Young-diagram inequalities for the SU(3) trimerized chain

For each n ∈ ℤ, the sites aₙ, bₙ and cₙ have three states (colours), P swaps two sites, and

H = Σₙ [4 [P(aₙ, bₙ) + P(bₙ, cₙ)] + 3 P(cₙ, aₙ₊₁)].

Bound the ground-state energy per cell, e, in exact rationals.

Bounds and percentage ranges are rounded outwards (lower ends down, upper ends up). The gap and percentages come from the printed bounds.

Averaged over n, let x = ⟨P(aₙ, bₙ) + P(bₙ, cₙ)⟩/2 and y = ⟨P(cₙ, aₙ₊₁)⟩, so that e = 8x + 3y. A block here is two groups of sites, with one coupling inside each and one between them. The sum P(A) of all swaps in a group equals Σ(column − row) over the boxes of its Young diagram, which has at most three rows and is written by row lengths. The swaps across are P(A; B) = P(A ∪ B) − P(A) − P(B), and α⊗β → γ gives the diagrams of A, B and A ∪ B. A block's lowest level, averaged over its images under the lattice's symmetries, is a linear inequality on the means, and a linear program combines these.

Single bonds give x ≥ −1 and y ≥ −1, so e ≥ −8 − 3 = −11. Such blocks of three, four, five or six gain nothing in x and y alone.

Bring in the uncoupled p = ⟨P(aₙ, cₙ)⟩, which must cancel in the end:
- P(a₁, b₁, a₂; c₁) is least for [21]⊗[1] → [211], at −2 − 0 = −2, so x + y + p ≥ −2.
- 2P(a₁, c₁; b₁) − P(a₁, c₁) is least for [11]⊗[1] → [111], at 2(−3 + 1) − (−1) = −3, tied with [2]⊗[1] → [21], so 4x − p ≥ −3.
Then e = (8/5)(x + y + p) + (8/5)(4x − p) + (7/5)y ≥ −16/5 − 24/5 − 7/5 = −47/5 = −9.4. An optimal point is x = −4/5, y = −1, p = −1/5.

Bring in the uncoupled q = ⟨P(bₙ, aₙ₊₁) + P(cₙ, bₙ₊₁)⟩/2, which must cancel in the end:
- P(a₁, a₂; b₁, c₁) is least for [11]⊗[2] → [211], at −2 + 1 − 1 = −2, tied with [2]⊗[11] → [211] and [2]⊗[2] → [22], so x + y + p + q ≥ −2.
- 2P(b₁, a₂; c₁) − P(b₁, a₂) is least for [11]⊗[1] → [111], at 2(−3 + 1) − (−1) = −3, tied with [2]⊗[1] → [21], so 2x + 2y − q ≥ −3.
Then e = (3/8)(x + y + p) + (7/8)(x + y + p + q) + (7/8)(2x + 2y − q) + (5/4)(4x − p) ≥ −3/4 − 7/4 − 21/8 − 15/4 = −71/8 = −8.875. An optimal point is x = −7/8, y = −5/8, p = −1/2, q = 0.

All two-group blocks of up to six among seven consecutive sites (ordered a₁, b₁, c₁, a₂, …), with 12 unknowns, give e ≥ −44/5 = −8.8 from 5 inequalities, a separate certificate that is not printed. The uncoupled p and q were picked with hindsight, by trying subsets of the means in this program's certificate.

From above, take products of antisymmetrized blocks. A swap is −1 inside one, and between blocks its mean is the chance of equal colours. Periods of 1, 2, 3 and 4 cells were searched.
- Single sites, repeated every cell: give colour 1 to a₁, colour 2 to b₁ and colour 3 to c₁. Then x = 0 and y = 0, so e ≤ 0.
- Pairs, repeated every two cells: antisymmetrize a₁b₁ in colours {1, 2}, c₁a₂ in colours {1, 3} and b₂c₂ in colours {2, 3}. Then x = (−2×1 + 2×1/4)/4 = −3/8 and y = (−1 + 1/4)/2 = −3/8, so e ≤ −33/8 = −4.125.
- Up to three sites, repeated every cell: antisymmetrize a₁b₁c₁ in a singlet. Then x = −1 and y = 1/3, so e ≤ −7.

Numerically, weighted clusters of 9 sites certify e ≥ −8.135 (0.7 s for the best cluster tried), and a matrix-product state of bond dimension 32 certifies e ≤ −7.938 (1 s). The gap between the rational bounds −44/5 (from all two-group blocks) and −7 is 1.80, about 16% of the best upper bound's depth below the infinite-temperature energy of 11/3. By the numerical bounds, the rational lower bound's own error is 36 to 48% of that gap.

The matrix-product state has x = −0.8634, y = −0.3438, p = −0.5378 and q = 0.2959 (uncertified). Its excess over −71/8 is the sum of each inequality's slack times its multiplier:

inequality | slack | multiplier | product
x + y + p ≥ −2 | 0.2550 | 3/8 | 0.0956
x + y + p + q ≥ −2 | 0.5509 | 7/8 | 0.4820
2x + 2y − q ≥ −3 | 0.2897 | 7/8 | 0.2535
4x − p ≥ −3 | 0.0842 | 5/4 | 0.1053

These products, from the rounded means, add up to 0.9364.